Delsarte–Yudin and Cohn–Woo three-point bounds for 70 particles on the sphere S⁶ with the long-range repulsion −√r

N = 70 classical particles lie on the unit sphere in ℝ⁷, and r is the chord between two. The energy E sums −√r over all 2415 pairs, and E₀ is its minimum.

Bounds are rounded outwards (lower ones down, upper ones up). The percentages that pairs and triples leave or close come from the printed bounds, and shares of the slack are rounded so that they add up.

With t = x·y = 1 − r²/2, a pair has f(t) = −(2 − 2t)^(1/4). The zonal polynomials of S⁶ are P₁ = t, P₂ = (7t² − 1)/6, P₃ = (3t³ − t)/2, P₄ = (33t⁴ − 18t² + 1)/16, P₅ = (143t⁵ − 110t³ + 15t)/48, P₆ = (143t⁶ − 143t⁴ + 33t² − 1)/32, … By the addition theorem, each structure factor S_k = 1 + (1/35) Σ_pairs P_k(t) is a sum of squares. For h = Σ c_k P_k,
E = 2450 c₀ − 35 h(1) + Σ_pairs (f − h) + 35 Σ_(k≥1) c_k S_k,
so E₀ ≥ 2450 c₀ − 35 h(1) if h ≤ f and c₁, c₂, … ≥ 0.

Where should h touch f? The uniform moments are ⟨t^j⟩ = 0, 1/7, 0, 1/21, 0, 5/231, … If S₁ to S_m vanished, a particle's 69 partners would have Σ t^j = 70⟨t^j⟩ − 1 = −1, 9, −1, 7/3, −1, 17/33, … up to j = m. Rule m, the Gauss or Radau quadrature for these sums, puts w partners at each root t of a polynomial. As f's derivatives are nonnegative, its Hermite interpolant there is an h ≤ f. Each has c_k ≥ 0, and proves E₀ ≥ 35 Σ w f. The last column is the rule's own 1 + Σ w P_(m+1)(t), which no real configuration can make negative. All entries are calculated from the unrounded t and w.
m | polynomial | t (w) | f(t) | lower bound | S_(m+1)
1 | 69t + 1 | −0.014 (69) | −1.193 | −2882.3 | −10
2 | (t + 1)(17t − 2) | −1 (8.16), 2/17 (60.84) | −1.414, −1.153 | −2858.2 | −11
3 | 31t² + 3t − 4 | −0.411 (31.27), 0.314 (37.73) | −1.296, −1.082 | −2847.68 | −2.2
4 | (t + 1)(18t² − t − 2) | −1 (1.47), −0.307 (35.87), 0.362 (31.66) | −1.414, −1.271, −1.063 | −2846.584 | −1.1
5 | 15t³ + 9t² − 3t − 1 | −0.748 (5.16), −0.233 (34.96), 0.382 (28.88) | −1.367, −1.253, −1.055 | −2846.372 | 2.2
At m = 6, the rule has a root outside (−1, 1). Rule 5 has S₇ = 2.5, S₈ = −0.11, S₉ = 0.29, S₁₀ = 1.5, S₁₁ = 1.2. Imposing S_k ≥ 0 up to k = 20 gives −2846.371.

For an explicit h of degree 5, round the nodes to −0.7, −0.7, −0.2, −0.2, 0.4, 0.4 (doubled where h is tangent). Calculated unrounded and shown to 6 decimals, f's divided differences are
order 0: −1.357906, −1.357906, −1.244666, −1.244666, −1.046635, −1.046635
order 1: 0.199692, 0.22648, 0.259305, 0.330051, 0.436098
order 2: 0.053576, 0.06565, 0.11791, 0.176744
order 3: 0.024148, 0.047509, 0.098057
order 4: 0.021237, 0.045953
order 5: 0.02247
h = −1.357906 + 0.199692(t + 0.7) + 0.053576(t + 0.7)² + 0.024148(t + 0.7)²(t + 0.2) + 0.021237(t + 0.7)²(t + 0.2)² + 0.02247(t + 0.7)²(t + 0.2)²(t − 0.4)
= −1.189263 + 0.29682t + 0.111227t² + 0.070688t³ + 0.052694t⁴ + 0.02247t⁵
= −1.170864 + 0.323787 P₁ + 0.119974 P₂ + 0.058648 P₃ + 0.025549 P₄ + 0.007542 P₅.
Here f − h = (t + 0.7)²(t + 0.2)²(t − 0.4)² f⁽⁶⁾(ξ)/720 ≥ 0, h(1) = −0.63536 and E₀ ≥ −2846.38.

Could real particles follow rule 5? Call its shells A, B, C. The polynomials ℓ_a = Σ ℓ_ak P_k that are 1 on shell a and 0 on the others are 0.0924 − 0.2548 P₁ + 1.4737 P₂, 0.4507 − 1.1576 P₁ − 2.707 P₂, 0.4569 + 1.4124 P₁ + 1.2333 P₂. Sums of their products would be uniform averages, so a pair in shell c, at t, would carry 70 Σ ℓ_ak ℓ_bk P_k(t)/n_k − ℓ_a(1)δ_bc − ℓ_b(1)δ_ac triangles with the other sides a and b, where n_k = 1, 7, 27 counts harmonics. The table uses the unrounded t and ℓ, and takes each triangle on one of its sides.
ab on c | Gram determinant | count
AA on A | −1.517 | 0.229
AB on A | −0.436 | −0.909
AC on A | 0.162 | 4.839
BB on A | 0.25 | 13.435
BC on A | 0.373 | 22.437
CC on A | −0.069 | 1.602
BB on B | 0.811 | 15.961
BC on B | 0.787 | 16.021
CC on B | 0.586 | 9.547
CC on C | 0.674 | 16.033
The count is negative for AB on A. The count is positive, although a negative determinant forbids the triangle, for AA on A and CC on A.

For three distinct particles x, y, z let u = x·y, v = x·z, p = y·z − uv and q = (1 − u²)(1 − v²). The zonal polynomials of the azimuths about x become Q₀ = 1, Q₁ = p, Q₂ = (6p² − q)/5, Q₃ = (8p³ − 3pq)/5, Q₄ = (80p⁴ − 48p²q + 3q²)/35, Q₅ = (24p⁵ − 20p³q + 3pq²)/7, … Averaged over triples, M_k[i, j] = 68⟨u^i v^j Q_k⟩ + ⟨u^(i+j) (1 − u²)^k⟩ is positive semidefinite, by the same addition theorem, and the Gram determinant requires q ≥ p². A semidefinite program adds this up to total degree D, and interval arithmetic verifies its bound.
D | moments | nearest shells t (w) with w > 0.06, uncertified | lower bound | seconds
10 | 66 | −1 (0.2), −0.86 (1.4), −0.54 (8.3), −0.19 (30.8), 0.38 (28.2) | −2846.347 | 1.3
12 | 101 | …, −0.52 (9.2), −0.2 (29.1), 0.2 (3), 0.39 (26.1), 0.59 (0.1) | −2846.3250 | 3.6
14 | 146 | …, −0.55 (6.4), −0.35 (11.9), −0.13 (21.5), 0.33 (8.6), 0.41 (19.3) | −2846.3165 | 9.6
16 | 203 | …, −0.45 (9.5), −0.23 (19.9), −0.05 (9), 0.38 (25.7), 0.49 (1.7) | −2846.3000 | 17

The best of 282 numerical descents has, numerically, 35 kinds of site, with t from −1 to 0.527. Its verified energy gives −2846.3000 ≤ E₀ ≤ −2846.2357. Random positions average −2825.87, so the correlation energy (the amount that the upper bound saves) is 20.37. Pairs alone leave 0.66% of the correlation energy. Triples close 17.7% of that at D = 10, 34.0% at D = 12, 40.3% at D = 14 and 52.5% at D = 16, leaving 0.32%.

At D = 12 the gain over pairs (uncertified) falls to 88% without M₀, 39% without M₁, 42% without M₂ and 68% without M₃. It stays above 95% without any one of q ≥ p², M₄ and M₅. These tests don't cover the other constraints. At D = 16, S₁ to S₉ are 0, 0.00028, 0, 0.00090, 0.073, 2.5, 1.4, 0.79, 0.29 in the relaxed optimum (where 0 means under 10⁻⁴) and 0, 3.6×10⁻⁵, 0, 0.0039, 0, 3.3, 0, 1.7, 0 in the trial. On the trial, the certificate's slack comes from penalized triangles (60%), M₄ (20%), M₃ (10%) and smaller terms (10%). No pair's slack can exceed the gap, so interval bounds on it show that a ground state has every r ≥ 0.15.